Boundary terms in a cluster bound for the ionic Hubbard model on the kagome strip at n = 3/2

Spin-½ electrons move on an infinite one-dimensional lattice with sites A, B, C, D and E in each cell. Each cell's bonds, with the far end's cell offset in brackets, are of three types:
  α (spokes): A–B, A–C, A–D, A–E
  β (edges): B–D, C–E
  γ (edges): D–B(1), E–C(1)
Coordination numbers are 4 for A, and 3 for B, C, D and E.

  H = −Σ_bonds t T_ij + Σ_sites [U d_i + ε n_i],

with T_ij = Σ_σ (c†_iσ c_jσ + h.c.), n_i = n_i↑ + n_i↓ and d_i = n_i↑ n_i↓. Here t = 1 and U = 12; ε = −3 on A; ε = 3 on B, C, D and E. There are n = 3/2 electrons per site, or 15/2 per cell, and e is the ground-state energy per site.

Take the cluster A0 B0 D0 E0 B1, with sites numbered 1 to 5 in that order. Sites are named by position, so B1 is site B of cell 1. Which equalities between the means of equivalent operators raise its lower bound on e most, starting from equal weights?

Bounds are rounded outwards (lower ones down, upper ones up). Gaps and percentages come from the printed numbers.

Averaging a ground state over the lattice's symmetries keeps its energy and gives equivalent terms equal means. The equivalent sites are B ~ C ~ D ~ E. So if a cluster operator h has the same total coefficient, for each type of term, as one cell of H − μ Σ n_i, then 5e − 7.5μ = ⟨h⟩, which is at least the lowest level λ of h over all sectors of particle number and Sᶻ. Each bound has its own best μ, and a cluster's means refer to a mixture of the lowest states of h with the right density. The cluster has the bonds α 12 13 14, β 23, γ 35. Equal weights give
  h = −(4/3)(T_12 + T_13 + T_14) − 2(T_23 + T_35) + 12(d_1 + d_2 + d_3 + d_4 + d_5) − 3 n_1 + 3(n_2 + n_3 + n_4 + n_5) − μ[(n_1 + n_2 + n_3 + n_4 + n_5)],
and e ≥ 7.3204 at μ ≈ 15.32. The largest sector has 100 states. Some of the means that should agree are (uncertified)
  d_2 0.324, d_3 0.366, d_4 0.535, d_5 0.362;
  n_2 1.315, n_3 1.329, n_4 1.535, n_5 1.353;
  T_12 0.062, T_13 0.041, T_14 0.226.

Upper bounds come from trial states. Uncorrelated sites, filled at random so as to minimize just the on-site terms, have energy 8.1. A Hartree–Fock state (local spins up to 0.31, a net spin of 0.25 per site) gives e ≤ 7.5846. Matrix-product states of bond dimension 16, 40 and 100 give e ≤ 7.5542, 7.5361 and 7.5278. A gap is the distance from a lower bound to 7.5278, relative to the energy 8.1 − 7.5278 = 0.5722 gained over the uncorrelated sites.

If operators F and G are equivalent in the lattice, a multiple of F − G may be added to h, and the best one forces ⟨F⟩ = ⟨G⟩. We write S_i for the spin at i, X_ij = Σ_σ (c†_iσ c_jσ + h.c.) n_i,−σ, Y_ij = Σ_σ (c†_iσ c_jσ + h.c.)(n_i,−σ − n_j,−σ)², S_ij = ½ c†_i σ c_j + h.c. (σ being the Pauli matrices) and R_kij = c†_k↑ c†_k↓ (c_i↓ c_j↑ + c_j↓ c_i↑) + h.c. For the five types of operator whose means disagree most, among simple ones on up to three orbitals, imposing just the most violated relation gives
  n_1 n_4 − n_1 n_2, with mean 0.421: e ≥ 7.3344;
  n_1 d_4 − n_1 d_2, with mean 0.403: e ≥ 7.3339;
  n_3 T_14 − n_4 T_13, with mean 0.232: e ≥ 7.3280;
  n_4 − n_2, with mean 0.220: e ≥ 7.3351;
  d_4 − d_2, with mean 0.211: e ≥ 7.3346.
Each step below makes such trials and keeps the best, reoptimizing all coefficients. An arrow is a translation, and ~ another symmetry.
step | F | G | their sites | ⟨F⟩, ⟨G⟩ before | both after | lower bound | its rise as a share of the starting gap
1 | n_4 | n_2 | E0 ~ B0 | 1.535, 1.315 | 1.419 | 7.3351 | 7.1%
2 | X_14 | X_12 | A0 E0 ~ A0 B0 | 0.266, 0.043 | 0.176 | 7.3472 | 5.8%
3 | n_3 T_12 | n_2 T_13 | D0 A0 B0 ~ B0 A0 D0 | 0.249, −0.204 | 0.023 | 7.3629 | 7.6%
4 | X_23 | X_32 | B0 D0 ~ D0 B0 | 0.912, 0.755 | 0.804 | 7.3789 | 7.7%
5 | X_53 | X_35 | B1 D0 ~ D0 B1 | 0.851, 0.800 | 0.825 | 7.3812 | 1.1%
6 | X_43 | X_34 | E0 D0 ~ D0 E0 | 0.248, 0.197 | 0.025 | 7.3818 | 0.3%
7 | n_1 n_4 | n_1 n_3 | A0 E0 ~ A0 D0 | 2.770, 2.706 | 2.743 | 7.3823 | 0.2%
8 | n_1 d_3 | n_1 d_4 | A0 D0 ~ A0 E0 | 0.780, 0.753 | 0.767 | 7.4075 | 12%
9 | Y_14 | Y_13 | A0 E0 ~ A0 D0 | 0.007, −0.019 | −0.014 | 7.4111 | 1.7%
10 | X_24 | X_42 | B0 E0 ~ E0 B0 | −0.334, −0.356 | −0.349 | 7.4114 | 0.1%
11 | X_45 | X_54 | E0 B1 ~ B1 E0 | −0.285, −0.304 | −0.291 | 7.4116 | 0.1%
12 | S_3·S_12 | S_2·S_13 | D0 A0 B0 ~ B0 A0 D0 | 0.048, 0.039 | 0.044 | 7.4117 | 0.05%
13 | R_214 | R_412 | B0 A0 E0 ~ E0 A0 B0 | 0.006, 0.001 | 0.005 | 7.4120 | 0.1%
14 | n_5 d_4 | n_4 d_5 | B1 E0 ~ E0 B1 | 0.516, 0.501 | 0.515 | 7.4121 | 0.05%
15 | X_21 | X_41 | B0 A0 ~ E0 A0 | 0.073, 0.070 | 0.071 | 7.4124 | 0.1%

At step 4 the largest mismatch, 0.233 between n_1 n_4 and n_1 n_3, would have gained 0.0051, against 0.0160 for the one kept. Steps 2, 3, 4, 5, 6, 7, 8, 9, 10, 11, 12, 13, 14 and 15 bring in operators that h did not contain. Rounded to three decimals, the final certificate, at μ = 15.395, adds to h
  0.44(n_4 − n_2) + 2.04(X_14 − X_12) + 0.318(n_3 T_12 − n_2 T_13) + 0.402(X_23 − X_32) − 0.042(X_53 − X_35) − 0.039(X_43 − X_34) + 5.467(n_1 n_4 − n_1 n_3) + 5.525(n_1 d_3 − n_1 d_4) + 0.78(Y_14 − Y_13) + 0.201(X_24 − X_42) + 0.121(X_45 − X_54) + 0.439(S_3·S_12 − S_2·S_13) + 0.583(R_214 − R_412) + 0.059(n_5 d_4 − n_4 d_5) + 0.969(X_21 − X_41).
With 0, 1, 2, … electrons the lowest levels are about 0.00, −19.42, −39.61, −54.46, −67.01, −76.01, −78.31, −78.400, −78.400, −78.382, −75.95. The proved minimum gives e ≥ [−78.4005 + 15.395 × 7.5]/5 = 7.4124.

Optimizing the weights of H's terms imposes 8 relations and gives 7.4082. Whole families, with P_ij = c†_i↑ c†_i↓ c_j↓ c_j↑ + h.c., add to that:
family | more relations | lower bound | share of that gap closed
+ X_ij | 9 | 7.4123 | 3.4%
+ Y_ij | 2 | 7.4108 | 2.2%
+ S_i·S_j | 2 | 7.4093 | 0.9%
+ n_k S_i·S_j | 3 | 7.4090 | 0.7%
+ P_ij | 2 | 7.4087 | 0.4%
+ R_kij | 3 | 7.4085 | 0.3%
+ d_k S_i·S_j | 3 | 7.4085 | 0.3%
+ n_i d_j | 9 | 7.4084 | 0.2%
+ d_k T_ij | 3 | 7.4084 | 0.2%
+ n_i n_j | 2 | 7.4084 | 0.2%
+ n_k T_ij | 3 | 7.4084 | 0.2%
+ d_i d_j | 2 | 7.4084 | 0.2%
+ S_k·S_ij | 3 | 7.4084 | 0.2%
+ the families on up to two orbitals together | 28 | 7.4131 | 4.1%
+ the families on up to three orbitals together | 46 | 7.4137 | 4.6%
The first eight families' largest mismatches at the optimized weights are X_42 −0.350 against X_24 −0.393; Y_14 0.005 against Y_12 −0.016; S_1·S_4 −0.001 against S_1·S_2 −0.004; n_3 S_1·S_4 −0.001 against n_4 S_1·S_3 −0.005; P_14 0.0001 against P_12 −0.003; R_214 0.007 against R_412 −0.003; d_3 S_1·S_4 −0.001 against d_4 S_1·S_3 −0.002; n_2 d_4 0.506 against n_4 d_2 0.502.
The last row took 0.9 s from a warm start, and the 15 chosen relations reach 99% of its gain over their starting point.

The gap 0.1141 of the best bound splits among the terms of H by the difference of their uncertified means:
term | coefficient per site | mean in the bound | in the best trial state | part of the gap
d_i on A | 2.4 | 0.98850 | 0.97708 | −0.027
n_i on A | −0.6 | 1.98840 | 1.97701 | 0.007
d_i on B, C, D and E | 9.6 | 0.38672 | 0.38698 | 0.002
n_i on B, C, D and E | 2.4 | 1.37790 | 1.38075 | 0.007
T_ij on α bonds | −0.8 | 0.05185 | 0.08283 | −0.025
T_ij on β bonds | −0.4 | 0.91003 | 0.70491 | 0.082
T_ij on γ bonds | −0.4 | 0.94913 | 0.77878 | 0.068

Result: 7.4137 ≤ e ≤ 7.5278, a gap of 20%. The lower bound comes from adding the families on up to three orbitals together, by a separate certificate that is not shown. The best mean-field energy found, 7.5846, is too high by 0.0568 to 0.1709.